9 repelling beads joined by 10 springs

Classical beads a to i move in three dimensions. Each of the springs ab, bc, bg, cd, ch, de, ef, fg, gh, hi has the energy r²/2, and each of the 36 pairs of beads adds 1/r, r being their distance. Springs can cross. Enclose the lowest energy E₀.

Bounds are rounded outwards (lower ones down, upper ones up), the best c down, and energies in other dimensions up. Gaps come from the printed bounds.

For any w > 0, 1/r ≥ m(w) − wr²/2 with m = (3/2)w^(1/3), and equality at w = 1/r³. Giving each pair a weight w leaves Σ m(w) plus a quadratic form in the positions, with the matrix Ω = L − L(w), where L is the springs' graph Laplacian and L(w) that of the weights. So Ω ⪰ 0 proves E₀ ≥ Σ m(w).

Equal weights. The degrees are 1, 3, 3, 2, 2, 2, 3, 3, 1, and det(λ − L) = λ(λ² − 4λ + 2)²(λ² − 5λ + 5)(λ² − 7λ + 9). Its lowest nonzero root, 0.5858, must cover the eigenvalue 9w of L(w), so w = 0.06508 (rounded down) and E₀ ≥ 21.72.

Paths. There are 10, 13, 10, 3 pairs at graph distances D = 1, 2, 3, 4. Try w = c/D³. By Cauchy–Schwarz a pair's r² is at most D times the sum of r² along a shortest path, so it loads each spring there by c/D², shared equally among such paths. The loads, divided by c, are
cd fg: 1 + 3/4 + 4/9 + 1/16 = 2.2569
bc bg ch gh: 1 + 3/4 + (19/6)/9 + 1/16 = 2.1644
ab hi: 1 + 2/4 + 3/9 + 2/16 = 1.9583
de ef: 1 + 2/4 + (5/3)/9 + 1/16 = 1.7477
Loads up to 1 keep Ω ⪰ 0, so c ≈ 0.4431. The unrounded c gives m ≈ 1.1435, 0.5718, 0.3812, 0.2859 and E₀ ≥ 23.53. Testing Ω directly allows c = 0.5392, for 25.12.

Free weights. E is convex in the Gram matrix of the beads, so its minimum in 8 dimensions is easy to find, and its unrounded distances give the best w, here rounded down.
pairs | D | r | w | m
ab hi | 1 | 1.276 | 0.481 | 1.17528
bc bg ch gh | 1 | 1.352 | 0.404 | 1.10888
cd fg | 1 | 1.404 | 0.361 | 1.06806
de ef | 1 | 1.233 | 0.532 | 1.21543
ac ag ci gi | 2 | 2.513 | 0.063 | 0.59686
bd bf dh fh | 2 | 2.423 | 0.0702 | 0.61878
bh | 2 | 1.861 | 0.155 | 0.80575
ce eg | 2 | 2.264 | 0.0861 | 0.66236
cg | 2 | 1.511 | 0.289 | 0.99172
df | 2 | 1.961 | 0.132 | 0.76375
ad af di fi | 3 | 3.518 | 0.0229 | 0.42596
ah bi | 3 | 2.997 | 0.0371 | 0.50028
be eh | 3 | 2.912 | 0.0404 | 0.51470
cf dg | 3 | 2.221 | 0.0912 | 0.67519
ae ei | 4 | 4.010 | 0.0155 | 0.37400
ai | 4 | 3.954 | 0.0161 | 0.37876
Ω has the diagonal 0.279, 1.338, 1.239, 0.698, 0.652, 0.698, 1.239, 1.338, 0.279, and exact elimination finds only the positive pivots 0.279, 0.371, 0.607, 0.252, 0.106, 0.007, 0.01, 0.005. So E₀ ≥ 26.312. Weights of 14 digits (<0.01 s) give 26.325500, and with the best of 150 descents in 3D,
26.325500 ≤ E₀ ≤ 26.325501.

Relative to the upper bound, the gap is 17% with equal weights, 11% with paths, 4.6% with the best c and under 0.0001% with free weights. The relaxed optimum spans 3 dimensions (numerically), with Σx² = 12.7, 9.55, 3.06 along its principal axes. The best energies found in 1D (34.7389) and in 2D (26.9982) obey the same bound.